A particle in a convex pentagon

The vertices are A(0, 0), B(8, 0), C(5, 3), D(3, 4) and E(2, 4). Bound the lowest eigenvalue λ of the continuum −∇² with hard walls.

Bounds are rounded outwards (lower ones down, upper ones up), and mean energies are rounded up. Gaps and errors come from the printed bounds.

Each side has a linear function d that vanishes on it, and a point's distance from it is d/|∇d|.

side | function | length | value at (3, 2) | length/distance
AB | d₁ = y | 8 | 2 | 4
BC | d₂ = 8 − x − y | 3√2 | 3 | 2
CD | d₃ = 11 − x − 2y | √5 | 4 | 5/4
DE | d₄ = 4 − y | 1 | 2 | 1/2
EA | d₅ = 2x − y | 2√5 | 4 | 5/2

The area is S = 19.5, the perimeter P = 19.951, and the last column adds up to Q = 10.250. As 5d₁ + 2d₃ + d₅ = 22, the inradius is R ≤ 22/(5 + 2√5 + √5) ≤ 1.880. With j = 2.4048255… the first zero of J₀, the classical inequalities for convex regions give:

name | inequality | bound
Hersch | λ ≥ (π/2R)² | 0.6981
Makai | λ ≥ (πP/4S)² | 0.6457
Faber–Krahn | λ ≥ πj²/S | 0.9317
Pólya–Szegő | λ ≤ j²Q/2S | 1.520
Pólya | λ ≤ (πP/2S)² | 2.583

Next, |∇ψ|² = (1/10)(∂xψ − 3∂yψ)² + (1/10)(3∂xψ + ∂yψ)². The longest chords in these directions are (4/3)×(1, −3) (between E and (10/3, 0)) and 2×(3, 1) (between A and (6, 2)). On a chord t×v, the squared derivative along v costs at least π²/t², so λ ≥ π²(9/160 + 1/40) ≥ 0.8019.

Barta's bound is the infimum of −∇²φ/φ for a positive φ. With φ = d₁ d₂^0.6 d₃^0.4 d₅ that ratio is

0.48/d₂² + 1.2/d₃² + 1.2/(d₁d₂) + 1.6/(d₁d₃) + 2/(d₁d₅) − 1.44/(d₂d₃) + 1.2/(d₂d₅).

Exact Bernstein coefficients on 19 triangles show it to be at least 0.754. At (3.1, 2.1), where d = (2.1, 2.8, 3.7, 1.9, 4.1), it is 0.7567. This bound is below Faber–Krahn's.

Crouzeix–Raviart elements prove λ₂ ≥ 2.33, so Temple's bound is mean − variance/(2.33 − mean). The trial states are d₁d₂d₃d₄d₅ times a polynomial. The mean energy and variance below belong to the polynomial that is best for Temple, and Rayleigh's upper bound has its own.

degree | terms | mean | variance | Temple | Rayleigh | gap/Rayleigh | time
0 | 1 | 2.108 | 6.44 | no bound | 2.108 | – | 5 ms
1 | 3 | 1.4961 | 0.9607 | 0.344 | 1.442 | 76% | 5 ms
2 | 6 | 1.3654 | 0.589 | 0.754 | 1.292 | 42% | 7 ms
4 | 15 | 1.432 | 0.469 | 0.909 | 1.220 | 25% | 10 ms
6 | 28 | 1.441 | 0.440 | 0.946 | 1.202 | 21% | 20 ms
8 | 45 | 1.42681 | 0.4081 | 0.974 | 1.1950 | 18% | 30 ms

Lehmann–Goerisch with 671 quintic finite-element functions gives 1.190826 ≤ λ ≤ 1.190828. Measured from the latter, Temple's error at degree 8 is about 52 times Rayleigh's. At C, with 161.6°, ψ grows as r^1.11, but these polynomials as r².